N-representability conditions beyond T1 and T2: 7 electrons in 6 orbitals of the radical [CH2]N=N

The radical CH₃N₂ (SMILES [CH2]N=N, with its heavy atoms numbered from the left). Bond lengths in Å: C–N2 1.26; N2–N3 1.25. We keep 7 electrons in 6 atom-centred combinations of ROHF/def2-SVP orbitals of the doublet, and freeze the other 16. They are 1 = sp(N2→N3), 2 = sp(N3→N2), 3 = sp(N2), 4 = p(N3), 5 = p(C), 6 = p(N2).

H = Σ h_pq E_pq + ½ Σ (pq|rs)(E_pq E_rs − δ_qr E_ps), where E_pq = a_p†a_q + b_p†b_q, and a and b annihilate up and down electrons. Our bounds are for this finite model, defined by these rounded integrals, with h_pq = h_qp, (pq|rs) = (qp|rs) = (rs|pq) and all others zero. Repulsion integrals under 5 were replaced by their mean field. All energies are in millihartree.
h11 = −4059, h22 = −3447, h33 = −3510, h44 = −2916, h55 = −2222, h66 = −3553, h12 = −702, h13 = −17, h14 = 7, h15 = −9, h16 = −31, h23 = 60, h24 = 79, h25 = 2, h26 = −72, h34 = −146, h35 = 14, h36 = −11, h45 = 8, h46 = −67, h56 = −108
(11|11) = 1000, (11|22) = 616, (11|33) = 683, (11|44) = 448, (11|55) = 326, (11|66) = 738, (22|22) = 968, (22|33) = 419, (22|44) = 693, (22|55) = 258, (22|66) = 455, (33|33) = 723, (33|44) = 335, (33|55) = 339, (33|66) = 642, (44|44) = 692, (44|55) = 235, (44|66) = 363, (55|55) = 577, (55|66) = 358, (66|66) = 740
(12|12) = 18, (13|13) = 71, (14|14) = 5, (16|16) = 90, (23|23) = 9, (24|24) = 66, (36|36) = 48, (56|56) = 7
(11|12) = 28, (11|13) = −24, (11|14) = 20, (11|15) = −8, (11|16) = 15, (11|23) = −5, (11|24) = −17, (11|34) = 15, (11|56) = −25, (22|12) = 15, (22|13) = −17, (22|16) = 19, (22|23) = −41, (22|24) = −18, (22|25) = 6, (22|26) = 8, (22|34) = 17, (22|36) = 6, (22|45) = 10, (22|56) = −19, (33|13) = 18, (33|14) = 14, (33|16) = 13, (33|23) = 22, (33|24) = −7, (33|46) = −5, (33|56) = −11, (44|12) = −7, (44|13) = −12, (44|23) = −28, (44|24) = −30, (44|34) = 8, (44|36) = 5, (44|45) = 6, (44|56) = −14, (55|13) = −21, (55|24) = −8, (66|13) = −10, (66|14) = 14, (66|15) = −5, (66|16) = 13, (66|23) = 12, (66|24) = −9, (66|46) = −6, (66|56) = −11
(13|14) = 7, (13|23) = 5, (13|24) = 16, (14|16) = 6, (15|16) = −9, (16|24) = 12, (16|36) = 23, (16|46) = 5, (23|24) = 9, (24|34) = −5

We want a narrow window on the energy E of the lowest doublet. What should we reach for if even the three-index conditions T1 and T2 aren't enough? The variational 2-RDM (two-electron reduced density matrix) lower bound, or bootstrap, is a semidefinite program. Its unknowns are the one- and two-body moments (expectation values), and it minimizes ⟨H⟩ under conditions that the true state meets. The moments that it finds, the minimizer, need not be those of any state. They can be taken real, and averaged over spin rotations. For an open shell, averaging over rotations makes the program smaller but the bound weaker. We start with the sum rules ⟨N⟩ = 7, ⟨E_pq N⟩ = 7⟨E_pq⟩ and ⟨S²⟩ = ¾, and with ⟨O†O⟩ ≥ 0 for every O that removes two electrons (the P condition), adds two (Q) or moves one (G). Once we have added the three-index conditions, we set a target for the gap. At each step we try several further conditions, and keep the cheapest that meets the target, or else the cheapest that gains at least nine tenths as much as the best.

For orbital 1, say, n1 = E11, q1 = n1 − 1, and S1 is its spin. A configuration lists the number of electrons in each orbital. The upper bound comes from a trial state, here the lowest doublet eigenvector, at −14953.337. Its main configurations, with their weights rounded down, are 112111 25.2%, 202111 10.1%, 022111 9.2%, 111211 6.8%, 112102 6.4%, 112120 4.9%. Numbers are computed in floating point unless they are called proved. Proved bounds are rounded outwards. Unproved energies and gains can be off by 1 in their last digit, as we round them so that they add up. Working uses the printed numbers, an expectation value given without working uses the unrounded moments, and a 0 may be a small number rounded.

P, Q and G give −14963.946, which leaves a gap of 10.609. We show a few of the moments, rounded, in units of 10⁻⁴. We mostly pick ones that differ a lot from the trial state's.
moment | meaning | trial state | minimizer
S1·S4 | spin correlation of sp(N2→N3) and p(N3) | −173 | −269
S1·S6 | spin correlation of sp(N2→N3) and p(N2) | 145 | 238
S2·S4 | spin correlation of sp(N3→N2) and p(N3) | 187 | 284
S2·S6 | spin correlation of sp(N3→N2) and p(N2) | −189 | −275
S4·S6 | spin correlation of p(N3) and p(N2) | −837 | −963
E64 | an electron from p(N3) to p(N2) | 3306 | 3444
E13² | a pair from sp(N2) to sp(N2→N3) | −11 | −129
Against the trial state, the minimizer changes the terms of H that move no electrons by −13.62. Among the others, it saves most on moving an electron from p(N3) to p(N2) (−2.34), then a pair from sp(N2) to sp(N2→N3) (−0.84), then a pair from sp(N2→N3) to p(N2) (−0.83).

Erdahl's T1 condition is ⟨O†O + OO†⟩ ≥ 0 for any sum O of products of three annihilators. The three-body terms cancel. T2 is like T1, but for products of a creator followed by two annihilators. The negative eigenvalues of the whole T1 matrix, over spin orbitals, add up to −1480 in those units, with most weight on products of the orbitals 456 (12%), 356 (7%), 124 (5%) and 556 (4%). Those of T2 add up to −7084, led by 4†56 (3%), 5†45 (3%), 5†46 (3%) and 6†56 (3%).

T2′ extends T2 by letting each of its two squares add its own single annihilators, on any of the same orbitals, to O.
Adding all of T1, which costs 2695, leaves 3.532. Adding all of T2′ as well, which costs 30201, leaves 0.318.

Step 1. Together they give −14953.655, which leaves a gap of 0.318. We set a target of 0.015.
moment | meaning | trial state | minimizer
S3·S5 | spin correlation of sp(N2) and p(C) | 136 | 130
S3·S6 | spin correlation of sp(N2) and p(N2) | −1 | 3
S4·S6 | spin correlation of p(N3) and p(N2) | −837 | −843
E64 | an electron from p(N3) to p(N2) | 3306 | 3310
E61² | a pair from sp(N2→N3) to p(N2) | −77 | −81
Against the trial state, the minimizer changes the terms of H that move no electrons by −0.77. Among the others, it saves most on moving an electron from p(N3) to p(N2) (−0.06), then a pair from sp(N2→N3) to p(N2) (−0.04), then an electron from p(N3) to p(C) (−0.02).

We can ask that a few orbitals have a positive reduced density matrix, with only the electron numbers and spins that the other orbitals can complete. Its higher moments are new unknowns, shared with any other condition on those orbitals. Three-positivity is ⟨O†O⟩ ≥ 0 for every O with terms of degree one and three, with the three-body moments as new unknowns.
A condition's cost is its number of Lagrange multipliers: one for an equation or inequality, and r(r + 1)/2 for each spin block with r rows, which makes 2034 for P, Q and G. Its least eigenvalue is that of its matrix at the current minimizer, in the moments' units, with a row for each distinct product of operators. Its gain is the rise in the bound when we add it and solve again. A density matrix has a row for each allowed state. Higher moments are chosen to make the least eigenvalue as large as possible, even where kept conditions share them.
To search for good orbitals for a type and size of condition, we find its least eigenvalue on up to 20 sets, and try those where it is lowest.
condition | cost | least eigenvalue | gain
density matrix of {3,5,6} | 104 | 0 | 0.000
density matrix of {1,3,5,6} | 846 | −0.02 | 0.011
density matrix of {1,4,5,6} | 846 | −0.02 | 0.010
density matrix of {2,4,5,6} | 846 | −0.03 | 0.013
density matrices of all triples | 2080 | −0.01 | 0.000
three-positivity on {2,4,5,6} | 5732 | −0.25 | 0.002
three-positivity on {1,2,3,4,6} | 21330 | −1.6 | 0.122
three-positivity on {1,3,4,5,6} | 21330 | −1.3 | 0.041
We keep three-positivity on {1,2,3,4,6}, and the gap falls to 0.196.

Step 2. The unit is now 10⁻⁵.
moment | meaning | trial state | minimizer
q4q6 | excess electrons in p(N3) times excess electrons in p(N2) | −2225 | −2145
S3·S5 | spin correlation of sp(N2) and p(C) | 1359 | 1328
S3·S6 | spin correlation of sp(N2) and p(N2) | −7 | 13
E64 | an electron from p(N3) to p(N2) | 33058 | 33071
E61² | a pair from sp(N2→N3) to p(N2) | −767 | −797

The Brillouin conditions are ⟨[H, E_pq]⟩ = 0, which holds in any eigenstate.
condition | cost | least eigenvalue | gain
Brillouin conditions | 15 | – | 0.000
density matrix of {3,5,6} | 104 | 0.17 | 0.000
density matrix of {1,3,5,6} | 846 | −0.19 | 0.038
density matrix of {1,4,5,6} | 846 | −0.28 | 0.034
density matrix of {2,4,5,6} | 846 | −0.37 | 0.044
three-positivity on {2,4,5,6} | 5732 | −4.5 | 0.012
three-positivity on {1,3,4,5,6} | 21330 | −19 | 0.086
three-positivity on {2,3,4,5,6} | 21330 | −18 | 0.078
The last addition has raised the gain of the density matrix of {1,3,5,6} from 0.011 to 0.038. We keep three-positivity on {1,3,4,5,6}, and the gap falls to 0.110.

Step 3.
moment | meaning | trial state | minimizer
S1·S5 | spin correlation of sp(N2→N3) and p(C) | −1547 | −1562
S1·S6 | spin correlation of sp(N2→N3) and p(N2) | 1446 | 1467
S2·S6 | spin correlation of sp(N3→N2) and p(N2) | −1895 | −1912
E64 | an electron from p(N3) to p(N2) | 33058 | 33073
E61² | a pair from sp(N2→N3) to p(N2) | −767 | −796

condition | cost | least eigenvalue | gain
density matrix of {1,2,5} | 104 | 0.32 | 0.000
density matrix of {1,2,4,5} | 846 | 0.03 | 0.005
density matrix of {1,3,5,6} | 846 | 0.02 | 0.018
density matrix of {2,3,4,6} | 846 | 0.01 | 0.018
three-positivity on {1,2,3,6} | 5732 | 1.1 | 0.000
three-positivity on {1,2,3,5,6} | 21330 | −2.2 | 0.024
three-positivity on {1,2,4,5,6} | 21330 | −2.5 | 0.024
three-positivity on {2,3,4,5,6} | 21330 | 0.44 | 0.005
The last addition has cut the gain of three-positivity on {2,3,4,5,6} from 0.078 to 0.005. We keep three-positivity on {1,2,3,5,6}, and the gap falls to 0.086.

We stop here, as the program now has too many unknowns.

These three additions cost 63990, and fall short of the target. Leaving out each addition in turn would lose 0.118, 0.068 and 0.024. With our additions but without T2′, the gap would be 0.103. For the member of the multiplet with Sz = S, which S₊ annihilates, instead of the average over rotations, P, Q, G, T1 and T2′ alone would leave 0.088.

For the conditions that we kept, the Lagrange multipliers write H as a constant plus terms with nonnegative expectation values (a sum-of-squares certificate, too long to print). Rounding them and the trial state, checking in exact arithmetic and rounding the result outwards proves −14953.423 ≤ E ≤ −14953.336.
Evaluating the certificate in the trial state shows where the remaining gap is, rounded so as to add up: 0.011 in all of T2′, 0.031 in three-positivity on {1,2,3,4,6}, 0.029 in three-positivity on {1,3,4,5,6} and 0.015 in three-positivity on {1,2,3,5,6}. The other conditions have under 0.001 each.